Slowest relaxation of a stirred mixture of 3 species

N particles react by
2A ⇌ 2C, k = 8 forward, 2 back
A + B ⇌ A + C, k = 2 forward, 3 back
A + B ⇌ 2B, k = 3 forward, 1 back
2B ⇌ B + C, k = 4 forward, 6 back
at rates k·nn′/N, or k·n(n − 1)/N for like reactants. Bound the master equation's least nonzero decay rate Δ, over all compositions, as N → ∞.

All bounds are rounded outwards (lower ones down, upper ones up). The percentage width comes from the printed bounds.

Write dp/dt = −Hp/N. Detailed balance holds at A:B:C = 1:3:2, so H is similar to a sum of positive terms hᵢⱼ, one for each pair of particles. Two particles: H = [[16,−4], [−16,4]] on AA,CC; H = [[5,−3,−2,0], [−2,3,0,0], [−3,0,10,−6], [0,0,−8,6]] on AB,AC,BB,BC. So a pair term has norm 20.

Upper bounds. The fractions obey a′ = −16a² − 3ab + b² + 4c², b′ = ab + 3ac − 5b² + 6bc, c′ = 16a² + 2ab − 3ac + 4b² − 6bc − 4c². Near an equilibrium, linear observables are eigenfunctions up to an error of order 1/√N, so each nonzero eigenvalue x of the linearized dynamics is at least Δ. Its matrix is minus the Jacobian. For example, by composition A:B:C,
1:3:2 has [[41,−3,−16], [−9,17,−21], [−32,−14,37]]/6, x(6x² − 95x + 335) = 0, so Δ ≤ (95 − √985)/12 ≤ 5.3013.

Lower bounds. H² sums products of pair terms that coincide (≥ 0), share one particle (T) or are disjoint (R ≥ 0). If T + tR ≥ κH for n particles and some fixed t, averaging over the n-subsets of N particles gives T + tR(n − 3)/(N − 3) ≥ κH(N − 2)/(n − 2). For large N the left side is at most H², so Δ ≥ κ/(n − 2). For n = 3, κ is the least generalized eigenvalue away from the zero mode. On the class of connected states on which H acts:
AAA,AAB,AAC,ABB,ABC,ACC,BBB,BBC,BCC,CCC: H = [[48,0,0,0,0,−4,0,0,0,0], [0,26,−6,−2,0,0,0,0,−4,0], [0,−4,22,0,0,0,0,0,0,−12], [0,−6,0,20,−9,0,−6,0,0,0], [0,0,0,−12,14,−6,0,−2,0,0], [−48,0,0,0,−2,10,0,0,0,0], [0,0,0,−6,0,0,30,−12,0,0], [0,0,0,0,−3,0,−24,22,−12,0], [0,−16,0,0,0,0,0,−8,16,0], [0,0,−16,0,0,0,0,0,0,12]], T = [[1536,0,0,0,8,−152,0,0,0,0], [0,382,−240,−62,6,0,12,32,−88,72], [0,−160,350,4,0,0,0,0,16,−168], [0,−186,18,328,−186,54,−210,66,24,0], [288,24,0,−248,186,−96,108,−42,0,0], [−1824,0,0,24,−32,194,0,0,0,0], [0,36,0,−210,81,0,762,−432,144,0], [0,192,0,132,−63,0,−864,552,−264,0], [0,−352,96,32,0,0,192,−176,168,0], [0,64,−224,0,0,0,0,0,0,96]], κ = −6.591
That proves nothing.

Lower bounds on Δ as n grows. Knabe's version uses only the n-particle gap ε and the pair term's norm, and the other columns are κ/(n − 2):
n | largest matrix | gap ε of H ≥ | Knabe (ε − 20)/(n − 2) | t = 0 | t = 1 | t = 100 | seconds
3 | 10 | 2.018 | none | fails (≈ −6.6) | fails (≈ −6.6) | fails (≈ −6.6) | 0.02
4 | 15 | 5.355 | none | fails (≈ −2.7) | fails (≈ −1.2) | 2.60 | 0.02
5 | 21 | 9.748 | none | fails (≈ −1.0) | 0.829 | 5.15 | 0.02
7 | 36 | 21.18 | 0.236 | 0.536 | 2.46 | 5.246 | 0.03
10 | 66 | 39.03 | 2.37 | 1.28 | 3.47 | 5.273 | 0.04
15 | 136 | 67.22 | 3.63 | 1.61 | 4.19 | 5.285 | 0.1
25 | 351 | 120.9 | 4.38 | 1.81 | 4.68 | 5.2929 | 0.7

So 5.2929 ≤ Δ ≤ 5.3013, a width of 0.16% of the upper bound. A worst state (uncertified) at n = 25, t = 100 has mean composition 17:50:33%, against 17:50:33% for the best equilibrium above.